Density-matrix bounds for H₃NOH⁺ as the N–O bond stretches, (8e, 8o)

The model geometry is Cs, with these bond lengths in Å: N–O 1.38; N–H1, N–H2 1.03; N–H3 1.03; O–H4 0.97. Angles: H3–N–O 105°, H1–N–O 113°, H4–O–N 109°. Dihedrals: H1–N–O–H4 63°, H3–N–O–H4 180°. From there N–O is set to r = 1.2, 1.38, 1.7, 2, 2.3, 2.8 and 3.4 Å, the pieces moving rigidly. At each point H is the Coulomb Hamiltonian of 8 electrons in the 8 natural orbitals of a ¹A′ CASSCF/cc-pVDZ solution, with 5 inner orbitals (4 a′, 1 a″) kept full. This finite model is defined by its integrals in double precision, and its lower bounds say nothing about the continuum.

Orbitals at 1.38 Å (Cs labels; main atomic weights):
1 (a′): σ(N–H); N 2s 57%, H1/H2 1s 21%
2 (a″): σ(N–H1, N–H2); N 2p 65%, H1/H2 1s 34%
3 (a′): σ(N–H3); N 2p 66%, H3 1s 21%
4 (a′): σ(N–O); O 2p 49%, N 2p 44%
5 (a′): σ*(N–O); O 2p 42%, N 2p 35%
6 (a′): σ*(N–H3); H3 1s 39%, N 2p 28%, non-valence 12%
7 (a″): σ*(N–H1, N–H2); H1/H2 1s 60%, N 2p 29%, non-valence 11%
8 (a′): σ*(N–H); H1/H2 1s 36%, N 2s 26%, H3 1s 20%, non-valence 11%

E(r) is H's lowest singlet eigenvalue, in millihartree (mEh) from −131.328 hartree. The correlation energy will mean its depth below the restricted Hartree–Fock solution of H that is reached from Φ, the closed-shell determinant of these orbitals with most weight in that state. How do the lower bounds hold up along this path, and do MP2 or coupled cluster fall below them?

Energy bounds are rounded outwards (lower ones down, upper ones up), and MP2, CCSD and CCSD(T) energies towards E. The bounds' gaps, and the percentages that follow, come from the printed numbers.

⟨H⟩ is linear in the one- and two-electron density matrices (the moments), so its minimum under conditions that every state obeys is a lower bound, here certified in interval arithmetic. The minimizing moments are called the optimum. With annihilators a, occupations n = a†a and their total N, ⟨B†B⟩ ≥ 0 for any linear combination B of monomials aa (D), a†a† (Q) or a†a (G). For aaa (T1) or a†aa (T2), the three-electron terms cancel in ⟨B†B + BB†⟩ ≥ 0. The moments are spin-invariant, and obey the sum rules ⟨X(N − 8)⟩ = ⟨XS_z⟩ = 0 for X = 1 or a†a.

Full CI gives the trial state Ψ (¹A′), which is numerically exact, so the gaps below are the lower bounds' own slack.
r | natural occupations | weight of Φ | correlation energy | E ≤
1.2 Å | 1.99 1.98 1.98 1.98 0.02 0.02 0.02 0.02 | 0.96 | 105 | −74.196
1.38 Å | 1.98 1.98 1.98 1.96 0.03 0.02 0.02 0.02 | 0.95 | 116 | −116.639
1.7 Å | 1.98 1.98 1.98 1.89 0.11 0.02 0.02 0.02 | 0.92 | 141 | −90.637
2 Å | 1.98 1.98 1.98 1.76 0.24 0.02 0.02 0.02 | 0.85 | 170 | −52.471
2.3 Å | 1.98 1.98 1.98 1.57 0.43 0.02 0.02 0.02 | 0.76 | 207 | −25.848
2.8 Å | 1.98 1.98 1.98 1.26 0.74 0.02 0.02 0.02 | 0.61 | 265 | −6.347
3.4 Å | 1.98 1.98 1.98 1.09 0.91 0.02 0.02 0.02 | 0.53 | 306 | −0.077

Lower bounds, with each gap as a share of the correlation energy:
r | DQ | DQG | DQG+T1 | DQG+T1+T2
1.2 Å | −615 (515%) | −87.41 (13%) | −77.40 (3.1%) | −74.461 (0.25%)
1.38 Å | −719 (519%) | −131.59 (13%) | −120.42 (3.3%) | −116.979 (0.29%)
1.7 Å | −736 (458%) | −107.38 (12%) | −95.30 (3.3%) | −91.063 (0.30%)
2 Å | −698 (380%) | −70.07 (10%) | −57.44 (2.9%) | −52.895 (0.25%)
2.3 Å | −681 (316%) | −44.03 (8.8%) | −30.72 (2.4%) | −26.244 (0.19%)
2.8 Å | −677 (253%) | −24.69 (6.9%) | −10.86 (1.7%) | −6.736 (0.15%)
3.4 Å | −679 (222%) | −18.29 (6.0%) | −4.37 (1.4%) | −0.432 (0.12%)
mean seconds | 0.1 | 0.2 | 0.5 | 4.1

Next is the DQG optimum, uncertified. An eigenvalue is the least value of a condition's mean square over B with coefficients of norm 1 (– if above −10⁻⁵).
r | DQG gap | largest difference from Ψ's occupations | T1 eigenvalue | T2 eigenvalue | gap closed by T1
1.2 Å | 13.214 | 0.0057 | −0.0071 | −0.013 | 76%
1.38 Å | 14.951 | 0.0066 | −0.0082 | −0.014 | 75%
1.7 Å | 16.743 | 0.0067 | −0.0090 | −0.014 | 72%
2 Å | 17.599 | 0.0066 | −0.0087 | −0.015 | 72%
2.3 Å | 18.182 | 0.0068 | −0.0088 | −0.015 | 73%
2.8 Å | 18.343 | 0.0070 | −0.0091 | −0.015 | 75%
3.4 Å | 18.213 | 0.0069 | −0.0092 | −0.015 | 76%

At 1.38 Å, Ψ has the leading weights |22220000⟩ 0.952, |22202000⟩ 0.013, |22020200⟩ 0.0042 (digits are occupations of that point's natural orbitals, in order). The DQG optimum violates T1, for example on orbitals 1 [σ(N–H)], 4 [σ(N–O)], 5 [σ*(N–O)] and 8 [σ*(N–H)]. Take B₁ = a₄↑a₁↓a₁↑ and B₂ = a₈↓a₅↑a₄↑ (braces are anticommutators).
rounded mean of | Ψ | DQG
{B₁†, B₁} = n₁↑n₁↓n₄↑ + (1−n₁↑)(1−n₁↓)(1−n₄↑) = 1 − n₁↑ − n₁↓ − n₄↑ + n₁↑n₁↓ + n₁↑n₄↑ + n₁↓n₄↑ | 0.9703 | 0.9792
{B₂†, B₂} = n₄↑n₅↑n₈↓ + (1−n₄↑)(1−n₅↑)(1−n₈↓) | 0.0009 | −0.0002
{B₁†, B₂} = [n₄↑ + (1−n₄↑)]a†₁↑a†₁↓a₈↓a₅↑ = a†₁↑a†₁↓a₈↓a₅↑ | 0.0017 | 0.0408
The last column's −0.0002 for B₂ is already impossible, and the cross term makes it worse. For B = B₁ − 15B₂, ⟨B†B + BB†⟩ = 0.9792 − 225×0.0002 − 30×0.0408 = −0.2898, against 1.1218 in Ψ. Alone, this 2×2 block gives E ≥ −131.34, closing 1.7% of the gap.

That optimum also violates T2, for example on orbitals 1 [σ(N–H)], 4 [σ(N–O)] and 8 [σ*(N–H)]. Take B₁ = a†₈↓a₄↑a₁↑ and B₂ = a†₁↓a₈↑a₁↑.
rounded mean of | Ψ | DQG
{B₁†, B₁} = n₁↑n₄↑(1−n₈↓) + (1−n₁↑)(1−n₄↑)n₈↓ = n₈↓ + n₁↑n₄↑ − n₁↑n₈↓ − n₄↑n₈↓ | 0.9696 | 0.9775
{B₂†, B₂} = n₁↑(1−n₁↓)n₈↑ + (1−n₁↑)n₁↓(1−n₈↑) | 0.0032 | 0.0002
{B₁†, B₂} = [n₁↑ + (1−n₁↑)]a†₁↓a†₄↑a₈↓a₈↑ = a†₁↓a†₄↑a₈↓a₈↑ | 0.0166 | 0.0413
In the last column the cross term's size exceeds the Cauchy–Schwarz limit √(0.9775×0.0002) = 0.0140. For B = B₁ − 15B₂, ⟨B†B + BB†⟩ = 0.9775 + 225×0.0002 − 30×0.0413 = −0.2165, against 1.1916 in Ψ. Alone, this 2×2 block gives E ≥ −131.48, closing 0.7% of the gap.

At 2.8 Å, where the DQG gap is largest in mEh, Ψ has the leading weights |22220000⟩ 0.611, |22202000⟩ 0.355, |22020200⟩ 0.0030. The DQG optimum violates T1, for example on orbitals 3 [σ(N–H3)], 6 [σ*(N–H3)] and 8 [σ*(N–H)]. Take B₁ = a₈↓a₈↑a₆↑ and B₂ = a₆↑a₃↓a₃↑.
rounded mean of | Ψ | DQG
{B₁†, B₁} = n₆↑n₈↑n₈↓ + (1−n₆↑)(1−n₈↑)(1−n₈↓) = 1 − n₆↑ − n₈↑ − n₈↓ + n₆↑n₈↑ + n₆↑n₈↓ + n₈↑n₈↓ | 0.9767 | 0.9823
{B₂†, B₂} = n₃↑n₃↓n₆↑ + (1−n₃↑)(1−n₃↓)(1−n₆↑) | 0.0018 | −0.0003
{B₁†, B₂} = [n₆↑ + (1−n₆↑)]a†₈↑a†₈↓a₃↓a₃↑ = a†₈↑a†₈↓a₃↓a₃↑ | −0.0270 | −0.0388
The last column's −0.0003 for B₂ is already impossible, and the cross term makes it worse. For B = B₁ + 16B₂, ⟨B†B + BB†⟩ = 0.9823 − 256×0.0003 − 32×0.0388 = −0.3361, against 0.5735 in Ψ. Alone, this 2×2 block gives E ≥ −24.63, closing 0.3% of the gap.

That optimum also violates T2, for example on orbitals 1 [σ(N–H)], 2 [σ(N–H1, N–H2)] and 3 [σ(N–H3)]. For B = a†₁↓a₃↑a₂↑, {B†, B} = (1−n₁↓)n₂↑n₃↑ + n₁↓(1−n₂↑)(1−n₃↑) = n₁↓ − n₁↓n₂↑ − n₁↓n₃↑ + n₂↑n₃↑ has the mean 0.004 in Ψ, but −0.003 in that optimum. Alone, this inequality gives E ≥ −24.63, closing 0.3% of the gap.

At 3.4 Å, Ψ has the leading weights |22220000⟩ 0.525, |22202000⟩ 0.441, |22020200⟩ 0.0026. The DQG optimum violates T1, for example on orbitals 3 [σ(N–H3)], 6 [σ*(N–H3)] and 8 [σ*(N–H)]. Take B₁ = a₈↓a₈↑a₆↑ and B₂ = a₆↑a₃↓a₃↑.
rounded mean of | Ψ | DQG
{B₁†, B₁} = n₆↑n₈↑n₈↓ + (1−n₆↑)(1−n₈↑)(1−n₈↓) = 1 − n₆↑ − n₈↑ − n₈↓ + n₆↑n₈↑ + n₆↑n₈↓ + n₈↑n₈↓ | 0.9768 | 0.9821
{B₂†, B₂} = n₃↑n₃↓n₆↑ + (1−n₃↑)(1−n₃↓)(1−n₆↑) | 0.0018 | −0.0003
{B₁†, B₂} = [n₆↑ + (1−n₆↑)]a†₈↑a†₈↓a₃↓a₃↑ = a†₈↑a†₈↓a₃↓a₃↑ | −0.0269 | −0.0387
The last column's −0.0003 for B₂ is already impossible, and the cross term makes it worse. For B = B₁ + 16B₂, ⟨B†B + BB†⟩ = 0.9821 − 256×0.0003 − 32×0.0387 = −0.3331, against 0.5768 in Ψ. Alone, this 2×2 block gives E ≥ −18.22, closing 0.4% of the gap.

MP2, CCSD (iterated from the CISD amplitudes) and CCSD(T) are floating-point values for the same H, on the restricted Hartree–Fock solution that Φ relaxes to. A value below a lower bound is marked with the first rung that shows it. Unmarked values lie above E.
r | HOMO–LUMO gap (hartree) | MP2 | CCSD | CCSD(T)
1.2 Å | 1.45 | −58.2 | −73.73 | −73.95
1.38 Å | 1.26 | −98.4 | −115.99 | −116.31
1.7 Å | 0.78 | −64.5 | −89.61 | −90.05
2 Å | 0.55 | −13.6 | −50.99 | −51.70
2.3 Å | 0.41 | 29.5 | −23.8 | −25.789
2.8 Å | 0.27 | 68.3 | −3.5 | −15.1 < DQG+T1
3.4 Å | 0.19 | 68.0 | 2.7 | −34.5 < DQG
CCSD(T) is below this H's exact energy at 2.8 Å and 3.4 Å, at 3.4 Å by at least −0.432 − (−34.5) = 34.068 mEh (11% of the correlation energy).

One point's lower bound and another's upper bound enclose E(3.4 Å) − E(1.38 Å), which the trial energies put at 116.562.
conditions | at least | at most | width over that
DQG | −18.29 − (−116.639) = 98.349 | −0.077 − (−131.59) = 131.513 | 28%
DQG+T1 | −4.37 − (−116.639) = 112.269 | −0.077 − (−120.42) = 120.343 | 6.9%
DQG+T1+T2 | −0.432 − (−116.639) = 116.207 | −0.077 − (−116.979) = 116.902 | 0.60%
DQG proves that 1.38 Å is the lowest of these points in this orbital space, whereas DQ cannot rule out 1.2 Å, 1.7 Å, 2 Å, 2.3 Å, 2.8 Å or 3.4 Å.